A donor in a parabolic wire and a transverse magnetic field

The confinement has ω_x = 0.5 and ω_z = 0.5, and B = 0.25 lies along z. In effective atomic units and without spin, H = ½(p + A)² + 0.125x² + 0.125z² − 1/r, with A = (0, 0.25x, 0). Enclose E, the lowest level with even parity under (x, y) → (−x, −y) and even parity under z → −z, in the 3D continuum.

Bounds, including intermediate ones, are rounded outwards (lower ones down, upper ones up). Gaps and percentages come from the printed numbers.

Expanded, H = H₀ − 1/r with H₀ = ½p² + (5/32)x² + 0.125z² + 0.25x p_y. Its normal modes have Ω⁴ − 0.3125Ω² = 0, or Ω = 0 and 0.5590; Ω = 0.5 along z. So its spectrum in the sector starts at E₀ ≈ 0.5295.

By the diamagnetic inequality, 0.425(p + A)² − 1/r ≥ −0.5/0.85. The rest of H is at least 0.1954, so E ≥ −0.3929. Giving 0.395p² to the attraction puts its level n = 1 at −0.5/0.79. Then H₀ − 0.395p² has Ω⁴ − 0.065625Ω² = 0, or Ω = 0 and 0.2562; Ω = 0.2291 along z, so it's at least 0.2426. Together, E ≥ −0.3904. From above, the trial function e^(−λr) with nℓ, m = 1s, 0 has ⟨H⟩ = 0.5λ² − λ + (9/32)/λ², and λ = 1.3 gives E ≤ −0.2885.

To prove E ≥ ε, show that H − ε has no negative eigenvalue. For a share t of the kinetic energy, write H − ε = [t(p² + λ²)/2 − 1/r] + W. The bracket is diagonal in the Sturmians, which are Coulomb functions with the common exponent λ and ⟨1/r⟩ = 1. Its entries are tλn − 1, with n = radial nodes + ℓ + 1, so only the first few are negative. If W ≥ 0, then W ≥ WP(PWP)⁻¹PW for any projector P (Aronszajn), and with P on a few Sturmians that leaves a finite matrix. For one function φ, with w = ⟨s, Wφ⟩ on each Sturmian s, the determinant changes sign, so that one negative eigenvalue is lifted, if ⟨φ, Wφ⟩ + Σw²/(tλn − 1) < 0. Sturmians left out of a table have w = 0.

Take t = 0.593, λ = 1.5 and ε = −0.3302. Then H₀ − 0.2965p² has Ω⁴ − 0.12719Ω² = 0, or Ω = 0 and 0.3566; Ω = 0.3190 along z, so it's at least 0.33780. That is at least ε + tλ²/2 = 0.336925, so W ≥ 0. For the single Sturmian φ with nℓ, m = 1s, 0,
  Wφ = [0.6105/r − 0.7948 + (5/32)x² + 0.125z² + 0.25x p_y]φ.
The table has each operator's element between s and φ at λ = 1. By scaling, w is their sum with the weights −0.7948/1.5 ≈ −0.529867, 0.15625/1.5³ ≈ 0.0462963, 0.125/1.5³ ≈ 0.0370370 and 0.25/1.5 ≈ 0.166667, plus 0.6105 for s = φ.
s (nℓ, m) | overlap | x² | z² | x p_y | w | tλn − 1 | w²/(tλn − 1)
1s, 0 | 1 | 1 | 1 | 0 | 0.16397 | −0.1105 | −0.24331
2s, 0 | −√2/2 | −3√2/2 | −3√2/2 | 0 | 0.19790 | 0.779 | 0.050275
3s, 0 | 0 | √3 | √3 | 0 | 0.14434 | 1.6685 | 0.012487
3d, 2 | 0 | 3/2 | 0 | 1/2 | 0.15278 | 1.6685 | 0.013990
3d, 0 | 0 | −√6/2 | √6 | 0 | 0.034021 | 1.6685 | 6.94e-4
3d, −2 | 0 | 3/2 | 0 | −1/2 | −0.013889 | 1.6685 | 1.16e-4
4s, 0 | 0 | −1/2 | −1/2 | 0 | −0.041667 | 2.558 | 6.79e-4
4d, 2 | 0 | −√6/4 | 0 | 0 | −0.028351 | 2.558 | 3.14e-4
4d, 0 | 0 | 1/2 | −1 | 0 | −0.013889 | 2.558 | 7.54e-5
4d, −2 | 0 | −√6/4 | 0 | 0 | −0.028351 | 2.558 | 3.14e-4
The last column and ⟨φ, Wφ⟩ = 0.16397 add up to −4.0e-4 < 0. That lifts the bracket's only negative entry, so E ≥ −0.3302.

Now P takes all Sturmians with n ≤ N. The upper bound is Rayleigh–Ritz's in the same shells, with its own λ, and both are checked in interval arithmetic.
N | functions | λ | t | lower | upper | gap/binding | seconds, given λ
1 | 1 | 1.4 | 0.653 | −0.3289 | −0.288 | 0.048 | 0.03
2 | 2 | 1.2 | 0.789 | −0.3251 | −0.303 | 0.026 | 0.04
3 | 6 | 1.5 | 0.588 | −0.3228 | −0.3193 | 0.0041 | 0.03
5 | 19 | 1.5 | 0.588 | −0.32187 | −0.32140 | 5.5e-4 | 0.05
7 | 44 | 2 | 0.37 | −0.321629 | −0.321583 | 5.4e-5 | 0.04
10 | 110 | 2.5 | 0.24 | −0.3216029 | −0.32160042 | 2.9e-6 | 0.07
14 | 280 | 2 | 0.37 | −0.321601175 | −0.321601146 | 3.4e-8 | 0.2
With E₀ ≈ 0.5295084972, the binding energy obeys 0.851109643 ≤ E₀ − E ≤ 0.851109673, and relative gaps use its lower end. The earlier lower bounds fall short of the best upper one by 8.4% (diamagnetic inequality), 8.1% (shared kinetic energy) and 1.0% (one-function projection). For a host like ZnO (mass 0.27, permittivity 8) the energy unit is 115 meV, so this level lies about 97.9 meV below E₀ at 66.9 T.

Perturbation theory from −1/2 adds 9/32 at first order, and −0.2834 (ℓ = 0) and −43/512 (ℓ = 2) at second order. Its total, −0.586, is below the best lower bound by 31% of the binding energy.

Keeping only the lowest angular momenta, at N = 7 and the same λ, with t searched afresh:
max ℓ | its weight in ψ at N = 14 (uncertified) | lower | upper
0 | 0.9891 | −0.3287 | −0.306
2 | 0.0105 | −0.32207 | −0.32080
4 | 3.5e-4 | −0.321663 | −0.321533

The best Ritz function's moments (uncertified), with the first trial's in brackets, are ⟨1/r⟩ ≈ 1.21 (1.30), ⟨x²⟩ ≈ 0.523 (0.592), ⟨y²⟩ ≈ 0.717 (0.592), ⟨z²⟩ ≈ 0.532 (0.592) and ⟨L_z⟩ ≈ 0.0201 (0).

Other levels, bounded the same way:
sector | level | lower | upper | level − E ≥ | ≤
even m, odd in z | 1 | 0.56065 | 0.56067 | 0.88225 | 0.88228
odd m, even in z | 1 | 0.23655 | 0.23670 | 0.55815 | 0.55831
odd m, odd in z | 1 | 0.79994 | 0.80092 | 1.12154 | 1.12253

Varying B:
B | E₀ | binding at least | at most
0.0875 | 0.5038 | 0.83377 | 0.83380
0.175 | 0.5149 | 0.84130 | 0.84134
0.25 | 0.5295 | 0.85110 | 0.85111
0.35 | 0.5552 | 0.86780 | 0.86788